Bounds on the strength of the ¹Ag → ¹B₁u line of 1,4-dihydropyrazine

1,4-Dihydropyrazine, C₄H₆N₂, is the planar ring NH–CH–CH–NH–CH–CH, numbered 1 to 6 in that order. The ring atoms lie on a circle in the yz plane, with z pointing from its centre to N1 and numbers increasing from +z towards +y, and outside bonds are radial. Its bonds, and their symmetric copies, are N1–C2 = 1.41, C2–C3 = 1.35, N–H = 1.01 and C–H = 1.09 Å. Ĥ is the Coulomb Hamiltonian of 8 π electrons (36 more are frozen) in 6 orbitals: π₁² π₂² π₃² π₄² of Hartree–Fock (RHF) in cc-pVDZ, and the 2 virtual π combinations closest to the STO-3G space. Its rounded integrals define a finite-basis problem, not the continuum one. Energies are in mEh, with totals counted from E(RHF) = −263.808 Eh. The Fock levels are π₁ −551 (25% each on N1 and N4), π₂ −456 (42% each on N1 and N4), π₃ −362, π₄ −208 (25% each on N1 and N4), π₅ 277 and π₆ 390. Percentages are uncertified weights of orbitals on atoms and, below, of vectors in excitations i → a of the RHF determinant (only the largest are listed). The active orbitals are then relaxed to minimize the mean energy of the two states below (CASSCF), and keep their names.

ψ₀ is the lowest of 33 ¹Ag states and ψ₁ the lowest of 24 ¹B₁u states (in D₂h), ω above it. Bound T = |⟨ψ₁|Σz|ψ₀⟩|, with the sum over electrons, in bohr, and this component's oscillator strength f = ⅔ωT² (ω in Eh), given sharp floors under the next level of each symmetry. The trial pairs φ₀, φ₁ start from the determinant with RHF's occupations and its best combination of single excitations (rank 0/1), and are improved by the Ritz method in their Krylov spaces. Bounds are rounded outwards. Widths are taken from the printed bounds; other table entries, intermediate steps and diagnostics use unrounded values.

As an exception, the bounds on f come from the printed ones on T and ω. The sines s₀ and s₁ and the margin e are rounded up.

ψ₁ is 69% π₄ → π₆, 21% π₃ → π₅ and 4.1% π₂ π₄ → π₅². The second levels, rounded down and proved by untimed Cholesky factorizations, are β = 192 for ¹Ag (70% π₄² → π₅²) and 346 for ¹B₁u (65% π₃ → π₅). Filling the highest eigenvalues of z in these orbitals, 2.67, 1.38, 1.3 and −1.3, with 8 electrons gives ‖Σz‖ ≤ 8.2.

A trial state with mean energy E and spread σ is within an angle tan θ ≤ σ/(β − E) of its target; call the resulting sines s₀ and s₁. Let t = |⟨φ₁|Σz|φ₀⟩|, and let Δ_j = √(‖Σz φ_j‖² − t²) be the size of whatever else the operator makes of φ_j. Splitting each ψ along and across its φ, Cauchy–Schwarz puts T within e = s₁Δ₀ + s₀Δ₁ + s₀s₁‖Σz‖ of t cos θ₀ cos θ₁.

At Krylov 6, tan θ₀ ≤ 3.936/(192 + 47.937) and tan θ₁ ≤ 3.028/(346 − 272.117), so s₀ = 0.0165 and s₁ = 0.0410. There t = 0.7838, Δ₀ = 2.12 (69% π₃ → π₅ and 23% π₄ → π₆) and Δ₁ = 2.30 (52% π₄² → π₆² and 18% π₂ → π₆). So e = 0.0410×2.12 + 0.0165×2.30 + 0.0165×0.0410×8.2 ≈ 0.131, and T lies between 0.9990×0.7838 − e and 0.7838 + e, in [0.65, 0.92]. Temple's corrections σ²/(β − E) are 0.0646 and 0.124, which put ω in [319.92, 320.12] about E₁ − E₀ = 320.053.
trial pair | dimensions | ms | t | Δ₀ | Δ₁ | s₀ | s₁ | T | ω | f
rank 0/1 | 1/3 | 0.3 | 0.8100 | 2.83 | 2.55 | 0.685 | 0.987 | [0, 11] | [−661, 486] | ≤ 40
Krylov 2 | 2/2 | 0.3 | 0.7578 | 2.27 | 2.29 | 0.307 | 0.774 | [0, 5.2] | [230, 349] | [0, 6.3]
Krylov 4 | 4/4 | 0.7 | 0.7693 | 2.12 | 2.27 | 0.0695 | 0.317 | [0, 1.8] | [312.3, 321.6] | [0, 0.70]
Krylov 6 | 6/6 | 1 | 0.7838 | 2.12 | 2.30 | 0.0165 | 0.0410 | [0.65, 0.92] | [319.92, 320.12] | [0.090, 0.181]
Krylov 8 | 8/8 | 1 | 0.7976 | 2.12 | 2.30 | 0.00637 | 0.0167 | [0.74, 0.85] | [320.039, 320.071] | [0.116, 0.155]

At Krylov 8, 69% of e comes from the upper state's angle alone; the upper state is 74 below its β, and the lower one 240. T's interval, of first order in the errors, is 14% of its middle wide, while ω's, of second order, is 0.010%. This space has no diffuse or outer correlating orbitals, so the real line can lie far from the model's. The starting pair gives f = 0.139, inside the enclosure.